An exciton in an anisotropic sheet

The reduced masses along x and y are 1 and 4/3. In effective atomic units H = ½p_x² + 0.375p_y² − 1/r. Enclose E, the lowest level with even parity under x → −x and odd parity under y → −y, in the 2D continuum.

Bounds are rounded outwards (lower ones down, upper ones up). Gaps and percentages come from the printed numbers.

Lowering every inverse mass to 0.75 leaves a Coulomb level with n = 3/2, so E ≥ −1/(2·0.75·1.5²) ≥ −0.2963. From above, the trial function r e^(−λr) with n, abs(m) = 3/2, 1 has ⟨H⟩ = 0.40625λ² − (2/3)λ, and λ = 0.82 gives E ≤ −0.2735.

To prove E ≥ ε, show that H − ε has no negative eigenvalue. For a share t of the kinetic energy, write H − ε = [t(p² + λ²)/2 − 1/r] + W. The bracket is diagonal in the Sturmians, which are Coulomb functions with the common exponent λ and ⟨1/r⟩ = 1. Its entries are tλn − 1, with n = radial nodes + |m| + ½, so only the first few are negative. W is a sum of squares ‖Xψ‖². Projecting each Xψ on a few Sturmians can only lower it, and leaves a finite matrix (Bazley–Fox).

Take t = 0.75, λ = 0.86 and ε = −0.2774, so that W = 0.125p_x² + 0.00005. Drop the last term, which is positive. Let c₁ to c₁₂ be ψ's coefficients on (n, abs(m)) = (3/2, 1), (5/2, 1), (7/2, 1), (7/2, 3), (9/2, 1), (9/2, 3), (11/2, 1), (11/2, 3), (11/2, 5), (13/2, 1), (13/2, 3), (13/2, 5). The bracket is nonnegative on all others, and on these it gives
  −0.0325c₁² + 0.6125c₂² + 1.2575c₃² + 1.2575c₄² + 1.9025c₅² + 1.9025c₆² + 2.5475c₇² + 2.5475c₈² + 2.5475c₉² + 3.1925c₁₀² + 3.1925c₁₁² + 3.1925c₁₂².
Projected on n ≤ 11/2, the term in p_x² adds
  0.03974(c₁ + (65√3/207)c₂ − (7√6/207)c₃ − 1.497c₄ − (√10/23)c₅ − (2√70/23)c₆ − 0.2058c₇ − 0.4446c₈ − (5√21/207)c₁₀ − (√210/69)c₁₁)²
  + 0.05063(c₂ + (11√2/26)c₃ + 0.1545c₄ − (3√30/65)c₅ − (6√210/65)c₆ − (11√5/65)c₇ − 0.8175c₈ − (√7/13)c₁₀ − (3√70/65)c₁₁)²
  + 0.05685(c₃ + (√15/15)c₄ + (7√15/55)c₅ + (√105/55)c₆ − (√10/5)c₇ − (2√105/15)c₈ − (√14/11)c₁₀ − (6√35/55)c₁₁)²
  + 0.09197(c₄ + (9√7/77)c₆ − (√7/14)c₈ − (3√35/14)c₉ − (3√21/154)c₁₁ − 0.3822c₁₂)²
  + 0.05131(c₅ + (√7/7)c₆ − (√210/21)c₁₀ − (2√21/7)c₁₁)²
  + 0.08795(c₆ − (√3/6)c₁₁ − (√55/6)c₁₂)².
The sum has the diagonal 0.00724, 0.675, 1.33, 1.44, 1.97, 2.12, 2.58, 2.70, 2.70, 3.23, 3.32, 3.34. Eliminating c₁₂ down to c₁ gives the pivots 3.34, 3.32, 3.22, 2.69, 2.70, 2.58, 2.11, 1.97, 1.44, 1.33, 0.669, 0.0037. With no negative pivots, E ≥ −0.2774.

Now every square is projected on n ≤ N + 1 and abs(m) ≤ max abs(m) + 1. The upper bound is Rayleigh–Ritz's on n ≤ N, with its own λ, and both are checked in interval arithmetic.
N | max abs(m) | functions | λ | t | lower | upper | gap/binding | seconds, given λ
3/2 | 1 | 1 | 0.85 | 0.74 | −0.2794 | −0.2733 | 0.022 | 0.07
5/2 | 2 | 2 | 0.85 | 0.74 | −0.2766 | −0.2735 | 0.011 | 0.06
7/2 | 3 | 4 | 0.85 | 0.74 | −0.27567 | −0.274946 | 0.0026 | 0.06
11/2 | 5 | 9 | 1.5 | 0.24 | −0.27517 | −0.275019 | 5.5e-4 | 0.06
15/2 | 7 | 16 | 2 | 0.13 | −0.275082 | −0.2750245 | 2.1e-4 | 0.06
21/2 | 10 | 30 | 2 | 0.13 | −0.2750354 | −0.27502648 | 3.2e-5 | 0.07
29/2 | 11 | 54 | 2.5 | 0.088 | −0.2750283 | −0.27502671 | 5.8e-6 | 0.07
41/2 | 13 | 98 | 3 | 0.061 | −0.27502695 | −0.27502675 | 7.3e-7 | 0.09
The binding energy obeys 0.27502675 ≤ −E ≤ 0.27502695, and relative gaps use its lower end. The earlier lower bounds fall short of the best upper one by 7.7% (heaviest mass) and 0.86% (the worked projection).

At N = 21/2 and ε = −0.2750354, W = 0.435p_x² + 0.31p_y² + 0.0150354. Without the term in p_x², the bound is −0.43; without p_y², the bound is −0.92.

Keeping only the lowest angular momenta, at N = 21/2 and the same λ, with t searched afresh:
max abs(m) | its weight in ψ at N = 41/2 (uncertified) | lower | upper
1 | 0.9967 | −0.2764 | −0.2735
3 | 0.0032 | −0.275041 | −0.2750188
5 | 1.0e-5 | −0.2750354 | −0.27502645
7 | 3.4e-8 | −0.2750354 | −0.27502648

The best Ritz function's moments (uncertified), with the first trial's in brackets, are ⟨1/r⟩ ≈ 0.550 (0.547), ⟨x²⟩ ≈ 2.14 (1.86), ⟨y²⟩ ≈ 5.22 (5.58), ⟨p_x²⟩ ≈ 0.147 (0.168) and ⟨p_y²⟩ ≈ 0.537 (0.504).

Other levels, bounded the same way:
sector | level | lower | upper | level − E ≥ | ≤
even in x, even in y | 1 | −2.30499 | −2.30468 | −2.02997 | −2.02965
odd in x, even in y | 1 | −0.23822 | −0.23819 | 0.03680 | 0.03684
odd in x, odd in y | 1 | −0.09202 | −0.09201 | 0.18300 | 0.18302

Varying the mass along y:
mass along y | binding at least | at most
0.4 | 0.10903 | 0.10904
14/15 | 0.21098 | 0.21100
4/3 | 0.27502 | 0.27503
28/15 | 0.35056 | 0.35058